The order of the levels of a Woods–Saxon model of the neutrons in ⁸⁸Sr

In the continuum in three dimensions, H = −21∇² + V(r), in MeV and fm, with V(r) = −46/(1 + e^(1.5(r − 5.6))). The spin–orbit term −0.7(ℓ·s)V′/r is added. The parameters are round model values. A level's label starts with its number of radial nodes plus one. In what order do the bound levels come, as 50 spin-½ particles fill them, and how short a proof does each step have?

Bounds are rounded outwards (lower ones down, upper ones up), and each staircase's heights away from the curve that it bounds, sometimes with an extra margin. Gaps between levels come from the printed numbers.

At a fixed energy ε, the reduced radial function obeys w″ = Qw, with Q = ℓ(ℓ + 1)/r² + (U − ε)/21 and U the whole potential. By Sturm's theorem its zeros count the sector's levels below ε, and raising Q can only remove zeros. So a staircase above Q can prove that one level is below ε, and a staircase below Q that the next is above. The table lists consecutive levels from a validated integration, leaving out the deepest, with the running number of states. It then gives the gap to the next level, between the middles of their intervals and relative to the lower one's binding energy, a separating ε, and the fewest steps found for the two staircases, with at most 60 each and round radii.

level | E between | states | gap | ε | steps
1d3/2 | −22.490 and −22.489 | 18 | 3.0% | – | none found
2s1/2 | −21.817 and −21.816 | 20 | 21% | −20 | 9 + 7
1f7/2 | −17.17 and −17.16 | 28 | 23% | −15 | 14 + 23
2p3/2 | −13.132 and −13.131 | 32 | 2.1% | – | none found
1f5/2 | −12.857 and −12.856 | 38 | 10% | – | none found
2p1/2 | −11.54 and −11.53 | 40 | 23% | −10 | 33 + 22
1g9/2 | −8.899 and −8.898 | 50 | 46% | −7 | 16 + 21
2d5/2 | −4.848 and −4.847 | 56 | 29% | – | none found
3s1/2 | −3.430 and −3.429 | 58 | 25% | – | none found
1g7/2 | −2.586 and −2.585 | 66 | – | – | –
In this model the 50 particles close the 1g9/2 shell, at least 4.05 below 2d5/2.

Two of these pairs of staircases are written out below. On a step of height ±k², let a be k times its length. Then y = w′/w becomes k(y + k tanh a)/(k + y tanh a) for +k², and k(y − k tan a)/(k + y tan a) for −k². w starts at zero, and the last step adds a zero if it's entered with y < −k. A wall is an infinitely high step, which starts w at zero or ends the count. Each row gives the radius where a step ends, its height (proved in interval arithmetic), a, the new y and the zeros so far. The proof itself uses unrounded a and y.

For 2s1/2 < −20, ℓ = 0 and ℓ·s = 0, and a staircase above Q must give at least two zeros:
r | height | a | y | zeros
2.4 | −1.22 | 2.651 | −2.067 | 0
4 | −1.05 | 1.640 | 0.4230 | 1
4.5 | −0.88 | 0.4690 | −0.04267 | 1
4.9 | −0.67 | 0.3274 | −0.3265 | 1
5.2 | −0.46 | 0.2035 | −0.5178 | 1
5.5 | −0.22 | 0.1407 | −0.6926 | 1
5.9 | 0.1 | 0.1265 | −0.9011 | 1
6.7 | 0.6 | 0.6197 | −1.321 | 1
∞ | 0.96 | – | k ≈ 0.9798 | 2

For 1f7/2 > −20, ℓ = 3 and ℓ·s = 3/2, and a staircase below Q must give no zeros:
r | height | a | y | zeros
2.3 | 1.035 | 2.340 | 1.036 | 0
2.95 | 0.16 | 0.2600 | 0.6861 | 0
3.5 | −0.208 | 0.2508 | 0.4109 | 0
5.2 | −0.405 | 1.082 | −0.3548 | 0
5.7 | −0.17 | 0.2062 | −0.5378 | 0
6.4 | 0.157 | 0.2774 | −0.6805 | 0
∞ | 0.642 | – | k ≈ 0.8012 | 0

For 1g9/2 < −7, ℓ = 4 and ℓ·s = 2, and a staircase above Q must give at least one zero:
r | height | a | y | zeros
1.75 | wall | – | ∞ | 0
2.4 | 4.673 | 1.405 | 2.439 | 0
2.8 | 1.618 | 0.5088 | 1.598 | 0
3.1 | 0.703 | 0.2515 | 1.228 | 0
3.4 | 0.242 | 0.1476 | 0.9519 | 0
3.7 | −0.095 | 0.09247 | 0.7178 | 0
4 | −0.34 | 0.1749 | 0.5049 | 0
4.3 | −0.512 | 0.2147 | 0.3024 | 0
5 | −0.613 | 0.5481 | −0.1421 | 0
5.3 | −0.498 | 0.2117 | −0.3070 | 0
5.5 | −0.39 | 0.1249 | −0.4108 | 0
5.7 | −0.264 | 0.1028 | −0.5055 | 0
6 | −0.062 | 0.07470 | −0.6180 | 0
6.3 | 0.13 | 0.1082 | −0.7103 | 0
6.8 | 0.373 | 0.3054 | −0.8076 | 0
∞ | 0.577 | – | k ≈ 0.7596 | 1

For 2d5/2 > −7, ℓ = 2 and ℓ·s = 1, and a staircase below Q must give at most one zero:
r | height | a | y | zeros
1.05 | 3.58 | 1.987 | 1.965 | 0
1.4 | 1.2 | 0.3834 | 1.428 | 0
1.7 | 0.22 | 0.1407 | 1.048 | 0
1.95 | −0.28 | 0.1323 | 0.7736 | 0
2.15 | −0.56 | 0.1497 | 0.5717 | 0
2.4 | −0.81 | 0.2250 | 0.3193 | 0
2.65 | −0.99 | 0.2487 | 0.06151 | 0
2.9 | −1.12 | 0.2646 | −0.2217 | 0
3.3 | −1.26 | 0.4490 | −0.8428 | 0
4.8 | −1.35 | 1.743 | 1.129 | 1
5.1 | −1.18 | 0.3259 | 0.5641 | 1
5.3 | −1.03 | 0.2030 | 0.3188 | 1
5.5 | −0.9 | 0.1897 | 0.1283 | 1
5.7 | −0.75 | 0.1732 | −0.02263 | 1
5.9 | −0.6 | 0.1549 | −0.1443 | 1
6.1 | −0.45 | 0.1342 | −0.2418 | 1
6.3 | −0.3 | 0.1095 | −0.3175 | 1
6.6 | −0.16 | 0.1200 | −0.4044 | 1
7 | 0.01 | 0.04000 | −0.4776 | 1
7.7 | 0.18 | 0.2970 | −0.5261 | 1
∞ | 0.33 | – | k ≈ 0.5745 | 1